Exactly solvable pieces for the spin-1/2 Heisenberg model on the doubled simple cubic lattice, J = (1, 1/2)

Spins 1/2 sit on the infinite doubled simple cubic lattice (two copies, or layers, joined site by site). Its 3D cell has two sites (A1, A2), and A1(1,0,0) is A1 shifted by (1,0,0) cells. Each cell's seven bonds form two symmetry classes:
class 1, J₁ = 1: A1–A1(1,0,0), A1–A1(0,1,0), A1–A1(0,0,1), A2–A2(1,0,0), A2–A2(0,1,0), A2–A2(0,0,1) (in a layer, making separate nets)
class 2, J₂ = 1/2: A1–A2 (rungs, making dimers)
H = Σ J Sᵢ·Sⱼ counts each bond once, with ħ = 1. Bound the ground-state energy per site, e.

Decimal bounds are rounded outwards (lower ones down, upper ones up). Gaps and percentages come from the printed numbers.

Let cₖ be the mean of ⟨S·S⟩ over class k. The classes have 3 and 1/2 bonds per site, so e = 3c₁ + (1/4)c₂. An operator inequality on a small piece, averaged over its symmetry copies, constrains c₁ and c₂ in any state. Minimizing e under such constraints gives a lower bound. A piece's sites are numbered as listed, and a sum of spins shares its letter with its quantum number.

Single bonds allow −3/4 ≤ c₁, c₂ ≤ 1/4, so e ≥ −39/16, with the optimum c = (−3/4, −3/4).

Stars.
(a) On the six-arm star {A1, A1(1,0,0), A1(−1,0,0), A1(0,1,0), A1(0,−1,0), A1(0,0,1), A1(0,0,−1)}, K = S₂+…+S₇ and T = S₁+K give S₁·K = (1/2)T(T+1) − (1/2)K(K+1) − 3/8, with minimum −2 at (K, T) = (3, 5/2) (next −3/2 at (2, 3/2), then −1 at (1, 1/2)). Its six bonds of class 1 give 6c₁ ≥ −2, which the last optimum's −9/2 violates.
(b) On the seven-arm star {A1, A2, A1(1,0,0), A1(−1,0,0), A1(0,1,0), A1(0,−1,0), A1(0,0,1), A1(0,0,−1)}, K = S₂+…+S₈ and T = S₁+K give S₁·K = (1/2)T(T+1) − (1/2)K(K+1) − 3/8, with minimum −9/4 at (K, T) = (7/2, 3) (next −7/4 at (5/2, 2), then −5/4 at (3/2, 1)). Its bonds 1–3, 1–4, 1–5, 1–6, 1–7, 1–8 (class 1) and 1–2 (class 2) give 6c₁ + c₂ ≥ −9/4, which the last optimum's −21/4 violates.
By (a) and (b), e = (1/4)(6c₁) + (1/4)(6c₁ + c₂) ≥ −1/2 − 9/16 = −17/16, now at c = (−1/3, −1/4).

Complete multipartite pieces.
(c) On the square {A1, A2(1,0,0), A2, A1(1,0,0)} (opposite corners first), K = S₁+S₂, L = S₃+S₄ and T = K+L give K·L = (1/2)T(T+1) − (1/2)L(L+1) − (1/2)K(K+1), with minimum −2 at (K, L, T) = (1, 1, 0) (next −1 at (1, 1, 1)). Its bonds 1–4, 2–3 (class 1) and 1–3, 2–4 (class 2) give 2c₁ + 2c₂ ≥ −2, which the last optimum's −7/6 satisfies.
They gain nothing, as c = (−1/3, −1/4) still satisfies both inequalities kept for these pieces. The other is 4c₁ ≥ −2, from equal weights on the square {A1, A1(1,1,0), A1(1,0,0), A1(0,1,0)} (opposite corners first).

Trial states give upper bounds.
Put A2 down and A1 up, reversing with each step along the first, second or third axis. Then 6 of 6 and 1 of 1 bonds are antiparallel, so c = (−1/4, −1/4) and e ≤ −13/16 = −0.8125.
On each antiparallel bond of class 1, with i up and j down, now apply exp(−2iθ SˣᵢSʸⱼ), and write s = sin θ, u = cos θ. These gates commute, and a partner of spin S shortens a site's mean spin by u^(2S). Summing 2S over a site's partners gives m = 6. With g = uᵐ⁻¹, a gated bond's ⟨S·S⟩ is multiplied by gᵢgⱼ + s(gᵢ + gⱼ), and any other's by u^(2S) for each partner that its ends don't share:
  c₁ = −(1/4)u¹⁰ − (1/2)su⁵
  c₂ = −(1/4)u¹²
At s = 0.16, c ≈ (−0.29457, −0.21398) and e ≤ −0.9372.

Each row keeps the pieces above it, except in the last column. Gaps run from the exact fractions above to the −0.9372 of the gated state, relative to its magnitude.
pieces added | inequalities kept for these pieces (the strongest for each left side) | e ≥ | gap | e ≥ from these and single bonds
single bonds | 4 | −2.4375 | 160% | −2.4375
stars | 5 | −1.0625 | 13% | −1.0625
complete multipartite pieces | 2 | −1.0625 | 13% | −1.6250
The last column also rests on:
  for complete multipartite pieces, e = (1/8)(2c₁ + 2c₂) + (11/16)(4c₁) ≥ −1/4 − 11/8 = −13/8
Of the inequalities kept in all rows together, three aren't printed above, as no bound in the table needs them.

So −1.0625 ≤ e ≤ −0.9372. The gated state leaves slack 0.2326 in (a) and 0.2686 in (b). Multiplied by 1/4 and 1/4, that is 46% and 54% of the gap of 0.1253. With e ≤ −0.9372, single bonds and the lettered inequalities force −0.334 ≤ c₁ ≤ −0.249.

Varying J₂ alone needs no new inequality. The bound is then a broken line:
J₂ | optimal c | e ≥
0 to 1 | (−1/3, −1/4) | −1 − (1/8)J₂
1 to 2 | (−1/4, −3/4) | −3/4 − (3/8)J₂